Ground state of 26 particles with the inverse-cube repulsion 1/r³ in a hard-walled disc

26 identical classical particles are confined to the disc ρ ≤ 1 in 2 dimensions. Each of the 325 pairs adds v = 1/r³, with r the straight-line distance. Enclose the lowest energy E₀ over all configurations.

Bounds, including the cost of any other n, are rounded outwards (lower ones down, upper ones up). Gaps come from the printed bounds.

The tangent in r² at r = 1.44 gives v ≥ 0.83724 − 0.24226r² (rounded outwards). All points lie in a ball of squared radius 1, so Σ_pairs r² ≤ 676, and E₀ ≥ 108. A regular 26-gon at ρ = 1 has the distances 0.241, 0.479, 0.709, 0.929, 1.136, 1.326, 1.497, 1.646, 1.771, 1.87, 1.942, 1.985, 2. Unrounded, they give v = 71.38, 9.120, 2.803, 1.245, 0.6819, 0.4287, 0.2981, 0.2243, 0.1801, 0.1529, 0.1366, 0.1278, 0.1250, so E₀ ≤ 2258.

The best of 600 numerical descents (2 mirror lines), with its particles grouped by ρ, and with distances and energies from the unrounded positions:
particles | ρ | azimuths φ (°) | nearest r | Σv within
2 | 0.195 | 124 304 | 0.389 | 16.94
8 | 0.56 to 0.6 | 11 56 100 147 191 236 280 327 | 0.425 | 114.96
16 | 1 | 0 22 45 67 89 112 135 158 180 202 225 247 269 292 315 338 | 0.386 | 331.85
Pairs between rows add 101.69 (1 with 2), 34.87 (1 with 3), 316.96 (2 with 3). The total, verified and rounded up, gives E₀ ≤ 917.3.

Let K(x, x′) = Σ_m K_m(ρ, ρ′) cos m(φ − φ′). If each K_m is a positive semidefinite form in a few functions of ρ, then Σ_ij K, with i = j included, is a sum of squares. Subtracting it and sharing the one-body terms among the pairs gives E₀ ≥ 325 min [v − 2K(x, x′) + W(x) + W(x′)] with W = −K(x, x)/25. With functions adapted to the trial configuration above, a semidefinite program picks K at sampled positions, and the minimum is then bounded rigorously on small cells that cover all positions. Its dual, the relaxed optimum, is a pair distribution that no configuration need have. The table gives its (uncertified) particle count and mean ρ in zones cut midway between the rows above. Gaps are relative to 26a|v′(a)| = 1346, with a = 0.387 the median nearest distance.
functions for m = 0, 1, … | relaxed optimum | lower bound | gap | seconds
4 2 2 1 1 | 1.46 at 0.26, 1.03 at 0.47, 23.51 at 1 | 434 | 36% | 7.5
5 3 2 2 2 1 1 1 | 1.35 at 0.25, 4.94 at 0.49, 19.71 at 1 | 703 | 16% | 8.4
6 5 4 4 3 3 2 2 1 1 1 1 | 1.08 at 0.04, 7.47 at 0.54, 17.45 at 1 | 879.3 | 2.8% | 7.7
8 7 6 6 5 5 4 4 3 3 3 2 2 1 1 1 1 1 | 1.99 at 0.2, 7.95 at 0.58, 16.06 at 1 | 914.4 | 0.22% | 15
11 9 8 8 8 7 7 6 6 5 5 4 4 4 3 3 3 2 2 2 1 1 1 1 1 | 2 at 0.2, 7.97 at 0.58, 16.03 at 1 | 915.8 | 0.11% | 25

A harmonic costs nothing on a thin ring where its own sum vanishes. On the trial's largest row, the unrounded angles give Σ_ij cos m(φ − φ′) = 0, 0.01, 0, 3×10⁻⁵, 0, 0.01, 0, 0.08, 0, 0.01, 0, 2×10⁻⁶, 0, 0.42 for m = 1 to 14. Most of the best kernel's gap of 1.5 is lost in passing from sampled positions to whole cells.

The number n of particles with ρ < 0.8125 is 10 in the trial and 9.97 in the best kernel's relaxed optimum. Once n is fixed, pairs with two, one or no particles there can have separate minima. For n = 10 a new kernel gives 45 × 2.8773 + 160 × 2.9141 + 120 × 2.6681 ≥ 915.9. One more kernel is made for n = 0 to 9 together and one for n = 11 to 26 together (89 s in all), and each n takes the best bound from any kernel, the earlier ones included:
n | E, at least
0 to 7 | 940.9
8 | 931.1
9 | 920.4
10 | 915.9
11 | 928.1
12 | 945.8
13 to 26 | 963.3
Every ground state thus has n = 10, and any other n costs at least 3.1 more. In all, 915.9 ≤ E₀ ≤ 917.3, a gap of 0.10% against the tangent's 60%.